Order of two Bloch levels at X in a simple cubic lattice with space group P4̄3m

A particle in the infinite continuum has H = −∇² + V, with

V = 0.2 C₁ − 0.1 C₂ − 0.5 C₃
C₁ = cos x + cos y + cos z
C₂ = cos(x + y) + cos(x − y) + cyclic
C₃ = sin x sin y sin z

Lengths are in units of a/2π and energies of (2πħ/a)²/2m, for a cube of side a. Reciprocal vectors G = (h, j, l) have integer entries, and |G|² = h² + j² + l².

At Bloch vector k = (1/2, 0, 0), sector A is even under (x, y, z) → (−x, y, −z) and (x, z, y). Sector B is even under (x, −z, −y), and odd under (−x, −y, z). Bound their lowest levels, E_A and E_B, and Δ = E_B − E_A. “+ cyclic” adds the two images, under x → y → z → x, of all the terms before it in its sum.

Bounds are rounded outwards (lower ones down, upper ones up). Percentages and bounds on Δ come from the printed numbers.

Term by term V ≥ −(0.2×3 + 0.1×6 + 0.5×1) = −1.7, and subdividing the cell proves V ≥ v = −1.21.

Sector A has symmetrized waves of kinetic energy 0.25, 1.25, 2.25, …, of which 13 are needed.

function | kinetic energy t | mean square
f₁ = cos(x/2) | 0.25 | 1/2
f₂ = cos(x/2) cos y + cos(x/2) cos z | 1.25 | 1/2
f₃ = cos(3x/2) | 2.25 | 1/2
f₄ = cos(x/2) cos y cos z | 2.25 | 1/8
f₅ = sin(x/2) sin y sin z | 2.25 | 1/8
f₆ = cos(3x/2) cos y + cos(3x/2) cos z | 3.25 | 1/2
f₇ = cos(3x/2) cos y cos z | 4.25 | 1/8
f₈ = sin(3x/2) sin y sin z | 4.25 | 1/8
f₉ = cos(x/2) cos 2y + cos(x/2) cos 2z | 4.25 | 1/2
f₁₀ = cos(x/2) cos 2y cos z + cos(x/2) cos y cos 2z | 5.25 | 1/4
f₁₁ = sin(x/2) sin 2y sin z + sin(x/2) sin y sin 2z | 5.25 | 1/4
f₁₂ = cos(3x/2) cos 2y + cos(3x/2) cos 2z | 6.25 | 1/2
f₁₃ = sin(3x/2) sin 2y sin z + sin(3x/2) sin y sin 2z | 7.25 | 1/4

C₁f₁ = (1/2) f₁ + f₂ + (1/2) f₃
C₂f₁ = f₂ + 2 f₄ + f₆
C₃f₁ = (1/2) f₅ + (1/2) f₈
Vf₁ = 0.1 f₁ + 0.1 f₂ + 0.1 f₃ − 0.2 f₄ − 0.25 f₅ − 0.1 f₆ − 0.25 f₈
C₁f₂ = f₁ + (1/2) f₂ + 2 f₄ + (1/2) f₆ + (1/2) f₉
C₂f₂ = f₁ + f₂ + f₃ + 2 f₄ + 2 f₇ + (1/2) f₉ + f₁₀ + (1/2) f₁₂
C₃f₂ = (1/4) f₁₁ + (1/4) f₁₃
Vf₂ = 0.1 f₁ − 0.1 f₃ + 0.2 f₄ + 0.1 f₆ − 0.2 f₇ + 0.05 f₉ − 0.1 f₁₀ − 0.125 f₁₁ − 0.05 f₁₂ − 0.125 f₁₃

So f₁ has energy θ = 0.25 + 0.1 = 0.35, and squared couplings (after normalization) w₂ = 0.1² = 0.01, w₃ = 0.1² = 0.01, w₄ = 0.2²/4 = 0.01, w₅ = 0.25²/4 = 0.015625, w₆ = 0.1² = 0.01 and w₈ = 0.25²/4 = 0.015625. Orthogonal to f₁ and f₂, H ≥ t + v ≥ 2.25 − 1.21 = 1.04. So E = 0.273 is a lower bound if the Schur complement of H − E on f₁ and f₂ is nonnegative. Each other function lowers that by at most the product of its couplings over t + v − E, which leaves 1/2 × [[a, b], [b, c]], with
a = 0.077 − 0.035625/0.767 − 0.01/1.767 − 0.015625/2.767 ≥ 0.0192
c = 0.977 − 0.02/0.767 − 0.01/1.767 − 0.0125/2.767 − 0.0128125/3.767 − 0.0025/4.767 − 0.0078125/5.767 ≥ 0.9354
|b| = |0.1 + 0.02/0.767 + 0.01/1.767| ≤ 0.1318
As a > 0 and ac ≥ b², E_A ≥ 0.273. From above, f₁ + u f₂ has energy (0.35 + 0.2 u + 1.25 u²)/(1 + u²), and u = −0.11 gives E_A ≤ 0.340.

Sector B starts at t = 0.25, 1.25, 2.25, …, of which 13 are needed.

function | t | mean square
g₁ = sin(x/2) | 0.25 | 1/2
g₂ = sin(x/2) cos y + sin(x/2) cos z | 1.25 | 1/2
g₃ = sin(3x/2) | 2.25 | 1/2
g₄ = cos(x/2) sin y sin z | 2.25 | 1/8
g₅ = sin(x/2) cos y cos z | 2.25 | 1/8
g₆ = sin(3x/2) cos y + sin(3x/2) cos z | 3.25 | 1/2
g₇ = cos(3x/2) sin y sin z | 4.25 | 1/8
g₈ = sin(3x/2) cos y cos z | 4.25 | 1/8
g₉ = sin(x/2) cos 2y + sin(x/2) cos 2z | 4.25 | 1/2
g₁₀ = cos(x/2) sin 2y sin z + cos(x/2) sin y sin 2z | 5.25 | 1/4
g₁₁ = sin(x/2) cos 2y cos z + sin(x/2) cos y cos 2z | 5.25 | 1/4
g₁₂ = sin(3x/2) cos 2y + sin(3x/2) cos 2z | 6.25 | 1/2
g₁₃ = cos(3x/2) sin 2y sin z + cos(3x/2) sin y sin 2z | 7.25 | 1/4

C₁g₁ = −(1/2) g₁ + g₂ + (1/2) g₃
C₂g₁ = −g₂ + 2 g₅ + g₆
C₃g₁ = (1/2) g₄ − (1/2) g₇
Vg₁ = −0.1 g₁ + 0.3 g₂ + 0.1 g₃ − 0.25 g₄ − 0.2 g₅ − 0.1 g₆ + 0.25 g₇
C₁g₂ = g₁ − (1/2) g₂ + 2 g₅ + (1/2) g₆ + (1/2) g₉
C₂g₂ = −g₁ + g₂ + g₃ − 2 g₅ + 2 g₈ − (1/2) g₉ + g₁₁ + (1/2) g₁₂
C₃g₂ = (1/4) g₁₀ − (1/4) g₁₃
Vg₂ = 0.3 g₁ − 0.2 g₂ − 0.1 g₃ + 0.6 g₅ + 0.1 g₆ − 0.2 g₈ + 0.15 g₉ − 0.125 g₁₀ − 0.1 g₁₁ − 0.05 g₁₂ + 0.125 g₁₃

Here θ = 0.25 − 0.1 = 0.15, and w₂ = 0.3² = 0.09, w₃ = 0.1² = 0.01, w₄ = 0.25²/4 = 0.015625, w₅ = 0.2²/4 = 0.01, w₆ = 0.1² = 0.01 and w₇ = 0.25²/4 = 0.015625. Keeping g₁ and g₂, with E = −0.018 below 2.25 − 1.21:
a = 0.168 − 0.035625/1.058 − 0.01/2.058 − 0.015625/3.058 ≥ 0.1243
c = 1.068 − 0.1/1.058 − 0.01/2.058 − 0.0325/3.058 − 0.0128125/4.058 − 0.0025/5.058 − 0.0078125/6.058 ≥ 0.953
|b| = |0.3 + 0.04/1.058 + 0.01/2.058| ≤ 0.3427
As a > 0 and ac ≥ b², E_B ≥ −0.018. From above, g₁ + u g₂ has energy (0.15 + 0.6 u + 1.05 u²)/(1 + u²), and u = −0.3 gives E_B ≤ 0.060.

So far −0.358 ≤ Δ ≤ −0.213, which already puts B lower. Now let P project on a sector's n functions of least kinetic energy, listed above or not. Ritz's upper bound ignores the rest. Schur's lower bound keeps the couplings to them, but lowers V to −1.21 among them. Aronszajn's lowers W = V + 1.21 ≥ 0 to WP(PWP)⁻¹PW, and also bounds the second level, which Temple's inequality needs.

sector | n | Ritz (upper) | Schur | Aronszajn | Temple | (upper − best lower)/splitting | time
A | 1 | 0.35 | 0.00 | 0.01 | no bound | 117% | 4 ms
A | 5 | 0.318 | 0.302 | 0.302 | 0.282 | 5.5% | 4 ms
A | 11 | 0.30742 | 0.30728 | 0.30728 | 0.30651 | 0.048% | 5 ms
A | 26 | 0.3073044 | 0.3072994 | 0.3072994 | 0.3072505 | 0.0017% | 6 ms
B | 1 | 0.15 | −0.23 | −0.18 | −0.50 | 114% | 5 ms
B | 5 | 0.031 | 0.012 | 0.013 | −0.014 | 6.2% | 4 ms
B | 11 | 0.01823 | 0.01770 | 0.01772 | 0.01531 | 0.18% | 5 ms
B | 26 | 0.0177944 | 0.0177876 | 0.0177876 | 0.0177268 | 0.0023% | 6 ms
B | 64 | 0.01778828 | 0.01778827 | 0.01778827 | 0.01778824 | 3.5×10⁻⁶% | 12 ms

Hence −0.28951613 ≤ Δ ≤ −0.28951112, and B is lower. Among all the levels at this k (uncertified), E_A is band 2 and E_B is band 1.

First-order perturbation theory gives Δ = −0.2. Second order gives 0.35 − 0.01/1 − 0.035625/2 − 0.01/3 − 0.015625/4 ≈ 0.3149 for A, which is provably too high, by about 2.6% of |Δ|. For B it gives 0.15 − 0.09/1 − 0.035625/2 − 0.01/3 − 0.015625/4 ≈ 0.0349, which is provably too high, by about 5.9% of |Δ|.

Against E_B ≈ 0.0177883, at n = 11 the Ritz value, 0.0182226, is 0.0004343 too high and the Schur bound, 0.0177084, is 0.0000799 too low. The omitted part of the state has mean kinetic energy 7.0 and mean potential −0.2 (uncertified), where the bound assumes −1.21. Giving every omitted function the least of their kinetic energies, 6.25, makes the Schur bound 0.0176220, which multiplies its error by 2.1. Using the floor −1.7 instead makes the Schur bound 0.0176601, which multiplies its error by 1.6.